The Neumann gap of a nonomino

· A B · · ·
· C D E F G
H I · · · ·

With ∂ψ/∂n = 0 on the boundary of these 9 unit squares, the continuum −∇² has λ₁ = 0. Bound λ₂. Does the Payne–Weinberger bound for convex regions survive?

Bounds are rounded outwards (lower ones down, upper ones up). Widths and ratios come from the printed bounds.

Let m be the mean of ψ on a square. Over adjacent pairs, Σ(m − m′)² ≤ ∫|∇ψ|², and the variance within the squares is at most ∫|∇ψ|²/π². Adding the variances between and within them gives 1/λ₂ ≤ 1/a + 1/π², where a is the gap of the squares' graph Laplacian.

Dropping AC leaves a tree. Join every pair of squares by its path. By Cauchy–Schwarz, 9/a is at most the largest total length of the paths through one link.

link | smaller side | sizes | each side's summed distances to it | total length
CD | CHI | 3, 6 | 3, 9 | 3×6 + 6×3 + 3×9 = 63
DE | EFG | 3, 6 | 3, 9 | 3×6 + 6×3 + 3×9 = 63
CI | HI | 2, 7 | 1, 15 | 2×7 + 7×1 + 2×15 = 51
EF | FG | 2, 7 | 1, 15 | 2×7 + 7×1 + 2×15 = 51
BD | AB | 2, 7 | 1, 12 | 2×7 + 7×1 + 2×12 = 45
FG | G | 1, 8 | 0, 22 | 8 + 22 = 30
HI | H | 1, 8 | 0, 22 | 8 + 22 = 30
AB | A | 1, 8 | 0, 19 | 8 + 19 = 27

So a ≥ 1/7 and λ₂ ≥ 0.140. The full Laplacian has the diagonal (2, 2, 3, 3, 2, 2, 1, 1, 2). With 0.205 taken off it, the pivots are 1.80, 1.24, 1.99, 0.929, 0.719, 0.404, −1.68, 0.795, 0.00046. Only G's is negative, so a > 0.205 and λ₂ ≥ 0.200. From above, try a bilinear ψ with these corner values:

  ·  −7  −5  −5   ·   ·   ·
  ·  −8  −6   0  13  21  24
−14 −12  −8   3  13  21  24
−14 −13 −12   ·   ·   ·   ·

Summed from A to I, ∫|∇ψ|² = (30 + 114 + 112 + 460 + 816 + 384 + 54 + 16 + 84)/6 = 345, ∫ψ² = (1536 + 624 + 2656 + 496 + 2298 + 10596 + 18252 + 6328 + 4596)/36 = 7897/6 and ∫ψ = 1/2. Without its mean, ψ gives λ₂ ≤ 0.263. On triangles of diameter h, Crouzeix–Raviart elements with Liu's correction, and conforming linear ones, give these lower and upper bounds:

h | edges | lower | upper | width/upper | time
1 | 63 | 0.221 | 0.264 | 16% | 7 ms
1/2 | 234 | 0.233 | 0.250 | 6.8% | 20 ms
1/4 | 900 | 0.2381 | 0.2445 | 2.6% | 20 ms
1/8 | 3528 | 0.2399 | 0.2425 | 1.1% | 0.1 s (also bounding λ₃ to λ₆)

The farthest corners are 6 apart across and 2 in height. For a convex region, Payne and Weinberger would give λ₂ ≥ π²/40 ≥ 0.2467. Here that is false: it is 1.02 times the upper bound 0.2425.